Two-dimensional He⁺ in an anisotropic trap, odd in x and z: a lower bound from the local energy, built term by term

An electron moves in the xz plane at distance r from a charge 2 fixed at the origin, and at distance ρ from the z axis. A harmonic trap centred on the origin has frequency 3 along z and 1 across. E is the lowest level that is odd in x and z. In atomic units
  H = −∇²/2 + V, with V = −2/r + ρ²/2 + 9z²/2.
A large variational calculation gives E ≈ 4.18620 (computed). The task is to prove a lower bound without a basis set.

The configurations are 0 ≤ ρ ≤ r, and V = −2/r + 9r²/2 − 4ρ². The lowest state is unique and has no nodes beyond those that its symmetry forces, so it is χ times a function of r and ρ², where χ = xz. As ∇²χ = 0, ∇²(χf) = χΔf, where Δf = ∇²f + 2∇χ·∇f/χ. Then, off the axis,
  |∇r|² = 1, |∇ρ|² = 1, ∇r·∇ρ = ρ/r, Δr = 5/r, Δρ = 2/ρ.

The local energy of φ = χ exp(−S) is
  W = Hφ/φ = V + ΔS/2 − |∇S|²/2.
For any state ψ of this form, integration by parts gives ⟨ψ|H − W|ψ⟩ = ∫|∇ψ − ψ∇φ/φ|²/2 ≥ 0, so E ≥ inf W (Barta's inequality). Here S must be finite inside the region. It may have cusps, but no kink across a line, which would add a delta function to W. W is concave in the coefficients of S, so optimizing them is a convex problem with one constraint for each configuration, and only a few constraints are active. Adding a multiple of f to S changes W at the rate Δf/2 − ∇S·∇f. It can raise the best bound by at most its coefficient times the sum of these rates, weighted by the active constraints' Lagrange multipliers. Limits are for ε → 0⁺. Where W diverges, the constraint is that its leading coefficient is not negative, and the rates are those of that coefficient. The rates use the printed coefficients. Multipliers and optimized values are only computed. The multipliers add up to 1, apart from those where W diverges, and negligible ones are left out. “Proved” means that W ≥ the bound, with its denominators cleared, was verified rigorously for all configurations by Bernstein subdivision. Proved bounds are rounded down, and the gaps and their percentages come from the bounds and E as printed.

Start with S = αr, for which
  W = (5α − 4)/(2r) − α²/2 + 9r²/2 − 4ρ².
With α = 2, E ≥ 1.1 is proved, which leaves a gap of 3.1 to the computed E.
At the optimum, the active constraint is:
  (1) r = 1.37, ρ = 1.37 (perpendicular to the axis): multiplier 1
Constraint (1) lies on r = ρ, where
  W = (5α − 4)/(2ρ) − α²/2 + ρ²/2.

Each new term comes from a scan of simple ones, with constants sized from the variational wave function. Every candidate in turn is added, with all the coefficients roughly optimized, and one is picked by how much of the gap it closes, with a penalty for a long Δf. The other candidates shown are sampled afterwards, favouring those that gain, but leaving out any that beat it or nearly tie. Pairs of the candidates shown are tried too, though some may be skipped. A pair is kept only if it looks clearly better than those tried that include the term picked and have no tiny coefficient. The search also tries dropping a term that it added earlier, or changing any constant in it. These tries are reported only when they are adopted.

Round 1. About 70 candidates are tried for a term βf, including these:
  f = ρ⁴/(r³(3 + r)), Δf = 20ρ²/(r³(3 + r)) − 27ρ⁴/(r⁵(3 + r)) − 7ρ⁴/(r⁴(3 + r)²) + 2ρ⁴/(r³(3 + r)³).
  f = (r² − ρ²)/(5 + r²), Δf = 6/(5 + r²) − 20r²/(5 + r²)² + 20ρ²/(5 + r²)² + 8r⁴/(5 + r²)³ − 8r²ρ²/(5 + r²)³.
  f = r²ρ²/(0.5 + r²), Δf = 6r²/(0.5 + r²) + 20ρ²/(0.5 + r²) − 28r²ρ²/(0.5 + r²)² + 8r⁴ρ²/(0.5 + r²)³.
  f = ln(0.5 + r²), Δf = 12/(0.5 + r²) − 4r²/(0.5 + r²)².
  f = r²/(2 + r²), Δf = 8(6 + r²)/(2 + r²)³.
  f = ρ²/(3 + r), Δf = 6/(3 + r) − 9ρ²/(r(3 + r)²) + 2ρ²/(3 + r)³.
  f = r² − ρ², Δf = 6.
With all the coefficients optimized again:
  f | rate at (1) | best β | bound
  ρ⁴/(r³(3 + r)) | −1.1 | −2.3 | 2.8
  (r² − ρ²)/(5 + r²) | 0.44 | 4.7 | 3.1
  r²ρ²/(0.5 + r²) | −1.7 | −0.50 | 1.8
  ln(0.5 + r²) | −0.45 | −1.5 | 1.5
  r²/(2 + r²) | −0.19 | −2.9 | 1.5
  ρ²/(3 + r) | −0.67 | −3.0 | 2.9
  r² − ρ² | 3 | 0.82 | 3.6
Keep r² − ρ², so that S = αr + β(r² − ρ²).
With β = 0.82 and α = 1.6, E ≥ 3.56 is proved, which leaves a gap of 0.63.
At the optimum, the active constraints are:
  (1) r = 0.87, ρ = 0.03 (at 2° to the axis): multiplier 0.56
  (2) r = 1.3, ρ = 1.3 (perpendicular to the axis): W = −α²/2 + 25α/13 + 3β − 1803/2600, multiplier 0.44

Round 2. About 70 candidates are tried for a term γf, including these:
  f = (r² − ρ²)/(5 + r²).
  f = ρ²/(5 + r²), Δf = 6/(5 + r²) − 20ρ²/(5 + r²)² + 8r²ρ²/(5 + r²)³.
  f = ρ²/(3 + r).
  f = ln(3 + ρ²), Δf = 6/(3 + ρ²) − 4ρ²/(3 + ρ²)².
  f = (r² − ρ²)/(3 + r)², Δf = 6/(3 + r)² − 18r/(3 + r)³ + 18ρ²/(r(3 + r)³) + 6r²/(3 + r)⁴ − 6ρ²/(3 + r)⁴.
One more from the sample is left out, because its weighted sum of rates is unreliable.
With all the coefficients optimized again:
  f | rates at (1), (2) | weighted sum | best γ | bound
  (r² − ρ²)/(5 + r²) | −0.49, 0.45 | −0.076 | −2.8 | 3.77
  ρ²/(5 + r²) | 0.52, −0.36 | 0.13 | 2.5 | 3.84
  ρ²/(3 + r) | 0.77, −0.42 | 0.25 | 1.8 | 3.97
  ln(3 + ρ²) | 1.0, −0.40 | 0.38 | 1.5 | 3.96
  (r² − ρ²)/(3 + r)² | −0.20, 0.16 | −0.042 | −6.5 | 3.75
Keep ρ²/(3 + r), so that S = αr + β(r² − ρ²) + γρ²/(3 + r).
With γ = 1.8, β = 1.298 and α = 0.8, E ≥ 3.96 is proved, which leaves a gap of 0.23.
At the optimum, the active constraints are:
  (1) r = 1.23, ρ = 1.23 (perpendicular to the axis): multiplier 0.63
  (2) r = 1.1, ρ = 0 (along the axis): multiplier 0.37
  (3) r = ε, ρ = 0 (at the origin, along the axis): εW → 5α/2 − 2, multiplier 0.13
Constraint (2) lies on ρ = 0, where
  W = (5α − 4)/(2r) + 3β + 9r²/2 + 3γ/(3 + r) − (α + 2βr)²/2.

Round 3. About 70 candidates are tried for a term δf, including these:
  f = ρ⁴/(0.3 + r)³, Δf = 20ρ²/(0.3 + r)³ − 39ρ⁴/(r(0.3 + r)⁴) + 12ρ⁴/(0.3 + r)⁵.
  f = ln(1 + r² − ρ²), Δf = 6/(1 + r² − ρ²) − 4r²/(1 + r² − ρ²)² + 4ρ²/(1 + r² − ρ²)².
  f = (r² − ρ²)/(5 + r²).
  f = ρ⁴/(r³(3 + r)).
  f = ρ²/r, Δf = 6/r − 7ρ²/r³.
  f = (r² − ρ²)²/r², Δf = 20ρ²/r² − 20ρ⁴/r⁴.
  f = ln(0.5 + r²).
With all the coefficients optimized again:
  f | rates at (1), (2), (3) | weighted sum | best δ | bound
  ρ⁴/(0.3 + r)³ | −2.2, 0, 0 | −1.4 | −0.043 | 4.028
  ln(1 + r² − ρ²) | 3, −2.8, 0 | 0.85 | 0.062 | 4.010
  (r² − ρ²)/(5 + r²) | 0.46, −0.85, 0 | −0.025 | −0.30 | 3.976
  ρ⁴/(r³(3 + r)) | −1.1, 0, 0 | −0.69 | −0.085 | 4.020
  ρ²/r | −2.10, 2.73, 3 | 0.077 | no gain (meaning under about 1% of what is left to gain)
  (r² − ρ²)²/r² | 0, −8.0, 0 | −3.0 | −0.019 | 4.027
  ln(0.5 + r²) | 0.16, −2.0, 0 | −0.64 | −0.56 | 4.079
Keep ln(0.5 + r²), so that S = αr + β(r² − ρ²) + γρ²/(3 + r) + δ ln(0.5 + r²).
With δ = −0.6, γ = 1.7, β = 1.258 and α = 1.664, E ≥ 4.076 is proved, which leaves a gap of 0.11.
At the optimum, the active constraints are:
  (1) r = 1.31, ρ = 1.31 (perpendicular to the axis): multiplier 0.585
  (2) r = 0.61, ρ = 0.02 (at 2° to the axis): multiplier 0.25
  (3) r = 1.5, ρ = 0 (along the axis): multiplier 0.16
  (4) r = 0.7, ρ = 0.7 (perpendicular to the axis): multiplier 0.005

Round 4. About 70 candidates are tried for a term ηf, including these:
  f = ρ²/r.
  f = ρ²/(3 + ρ²), Δf = −6(ρ² − 9)/(3 + ρ²)³.
  f = ρ⁴/(r³(3 + r)).
  f = ρ⁴/r², Δf = 20ρ²/r² − 20ρ⁴/r⁴.
  f = ln(1 + r² − ρ²).
  f = (r² − ρ²)/(3 + r)².
With all the coefficients optimized again:
  f | rates at (1), (2), (3), (4) | weighted sum | best η | bound
  ρ²/r | −2.2, 4.9, 2, −2.1 | 0.25 | no gain
  ρ²/(3 + ρ²) | −0.44, 1.0, 1, 0.12 | 0.15 | 0.30 | 4.114
  ρ⁴/(r³(3 + r)) | −1.1, 0.0049, 0, −1.9 | −0.65 | −0.12 | 4.118
  ρ⁴/r² | −4.8, 0.011, 0, −2.0 | −2.8 | −0.024 | 4.124
  ln(1 + r² − ρ²) | 3, −0.30, −3.9, 3 | 1.1 | 0.069 | 4.129
  (r² − ρ²)/(3 + r)² | 0.161, −0.0632, −0.456, 0.219 | 0.0065 | 1.0 | 4.083
Keep ln(1 + r² − ρ²), so that S = αr + β(r² − ρ²) + γρ²/(3 + r) + δ ln(0.5 + r²) + η ln(1 + r² − ρ²).
With η = 0.07, δ = −0.4, γ = 2.1, β = 1.31 and α = 1.216, E ≥ 4.127 is proved, which leaves a gap of 0.059.

In all, S = 1.216r + 1.31(r² − ρ²) + 2.1ρ²/(3 + r) − 0.4 ln(0.5 + r²) + 0.07 ln(1 + r² − ρ²)
gives E ≥ 4.127. The gap is 1.9% of the first one. Optimized, all the terms give 4.129, and leaving out one that was added earlier would give:
  without r² − ρ²: 3.51
  without ρ²/(3 + r): 3.78
  without ln(0.5 + r²): 4.010